Lower bounds from spin-reflection positivity for an acyclic C₁₀H₁₂ hydrocarbon in the Pariser–Parr–Pople model

The molecule is C₁₀H₁₂, with the SMILES C=CC=CC(=C)C(=C)C=C. Its 10 carbons, numbered in that order, have one π orbital each, and the nine bonds are 1–2–3–4–5–6, 7–8, 9–10, 5–7 and 7–9. The Hamiltonian is H = −t Σ hᵢⱼ + U Σ nᵢ↑nᵢ↓ + Σ Vᵢⱼ(nᵢ − 1)(nⱼ − 1), where hᵢⱼ = Σσ (c†ᵢσ cⱼσ + h.c.) hops along a bond. Here t = 2.4 eV and U = 11.13 eV. The geometry is idealized as flat, with bonds of 1.4 Å and 120° angles; 1–2–3–4, 2–3–4–5, 3–4–5–7, 4–5–7–9 and 5–7–9–10 are trans. The last sum has each pair of atoms once. At r Å apart, Vᵢⱼ is the Mataga–Nishimoto form U/(1 + Ur/14.4) rounded to 0.01 eV, which at the shortest distances gives 5.35 eV at 1.40 Å, 3.87 eV at 2.425 Å and 3.52 eV at 2.80 Å.

E(M) is the lowest energy of this finite lattice model with 10 π electrons and Sᶻ = M, that is, with total spin at least M. We certify these energies and the spin gap.

Bounds are rounded outwards (lower ones down, upper ones up), unless marked ≈. Differences and percentages come from the printed numbers, and errors marked < are rounded up.

Atoms 1, 3, 5, 8 and 9 form one sublattice, against five in the other, and we start from half the difference, M = 0. Exchange particles and holes for the down spins, with a sign on one sublattice. A state becomes a 252×252 matrix W, indexed by the occupations a of five up electrons and b of five down holes. H acts as L(W) = TW + WT + D∘W, where T is the spinless hopping, ∘ multiplies entries, and D(a, b) = ½Σᵢⱼ Vᵢⱼ(aᵢ − bᵢ)(aⱼ − bⱼ) with Vᵢᵢ = 11.13 eV. Moving one electron from atom 1 to 2 costs D = 11.13 − 5.35 = 5.78 eV. The matrix V has no eigenvalue below 4.58 eV, so the cross term −a·Vb is minus a Gram matrix.

Replacing a Hermitian W by |W| can't raise that term and changes no other, so some lowest state has W₀ ⪰ 0 (Lieb). If W ≻ 0 and L(W) ⪰ eW, then E(0) tr(W₀W) = tr(W₀L(W)) ≥ e tr(W₀W). This matrix form of Barta's bound needs only 252×252 factorizations for 63,504 amplitudes. The Hückel levels are ±5.086, ±3.883, ±2.782, ±1.483 and ±0.977 eV. W = 1 has L(W) = 2T, so the lowest five give e ≈ 2×(−14.211) = −28.422 eV. The best determinant found gives −14.55954 eV and a converged Lanczos vector −16.88810 eV. Errors below are measured from the latter, as shares of the correlation energy between the two, 2.32856 eV.

The matrix exp(−βT) is a projected spin-density-wave state, and multiplying its entries by exp(−gD), a Jastrow factor, keeps it positive (β and g are in 1/eV). With tr W² = 1 and δ = 10⁻⁷ added to the diagonal, the largest e and the Rayleigh quotient bracket E(0) (a dash is below −100):

β | g = 0 | g = 0.02 | g = 0.05 | g = 0.07 | g = 0.1
0.15 | [−20.5, −12.0] | [−21.0, −11.2] | [−21.9, −10.1] | [−22.4, −9.3] | [−23.1, −8.1]
0.3 | [−56, −15.1] | [−22.6, −15.0] | [−18.7, −14.5] | [−19.3, −14.0] | [−20.3, −12.9]
0.4 | [–, −15.2] | [−50, −15.6] | [−18.1, −15.6] | [−18.3, −15.4] | [−19.2, −14.5]
0.7 | [–, −14.4] | [–, −15.4] | [−37, −16.34] | [−22.2, −16.55] | [−18.6, −16.36]
1.5 | [–, −13.4] | [–, −14.6] | [−66, −15.88] | [−47, −16.36] | [−34, −16.55]
3 | [–, −13.1] | [–, −14.4] | [−92, −15.7] | [−68, −16.24] | [−51, −16.47]

The best lower bound here, at β = 0.4 and g = 0.05, errs by 52%, and the best upper bound, at β = 0.7 and g = 0.07, by 15%. Lanczos vectors grown from W = 1 needn't be positive, so δ is tuned for their lower bounds.

steps | least eigenvalue of W | δ | E(0) ≥ | error | E(0) ≤ | error
4 | −0.04 | 0.1 | −20.90 | 172% | −14.071 | 121%
8 | −0.01 | 0.1 | −19.53 | 113% | −16.575 | 13%
12 | −0.003 | 0.03 | −21.08 | 180% | −16.877 | 0.48%
16 | −2×10⁻⁴ | 0.001 | −18.39 | 64% | −16.88779 | 0.013%
24 | −5×10⁻⁶ | 3×10⁻⁵ | −17.05 | 7.0% | −16.88810 | <0.0005%

After 78 Lanczos steps, W's eigenvalues begin 0.818, 0.315, 0.261, 0.207 and 0.175. With δ = 10⁻⁹ it proves −16.88811 ≤ E(0) ≤ −16.88810 eV, in 0.4 s. Other sectors go the same way.

M | size of W | free electrons | E(M) ≥ | E(M) ≤ | E(M) − E(M − 1)
0 | 252 | −28.422 | −16.8882 | −16.8881 | –
1 | 210 | −26.468 | −15.6645 | −15.6643 | [1.2236, 1.2239]
2 | 120 | −23.502 | −13.9404 | −13.9403 | [1.7239, 1.7242]
3 | 45 | −17.938 | −10.5904 | −10.5903 | [3.3499, 3.3501]
4 | 10 | −10.172 | −6.0573 | −6.0572 | [4.5330, 4.5332]
5 | 1 | 0.000 | 0.0000 | 0.0000 | [6.0572, 6.0573]

So the ground state is a singlet, and the lowest state of higher spin is 1.2236 to 1.2239 eV above it, against 1.954 eV for free electrons.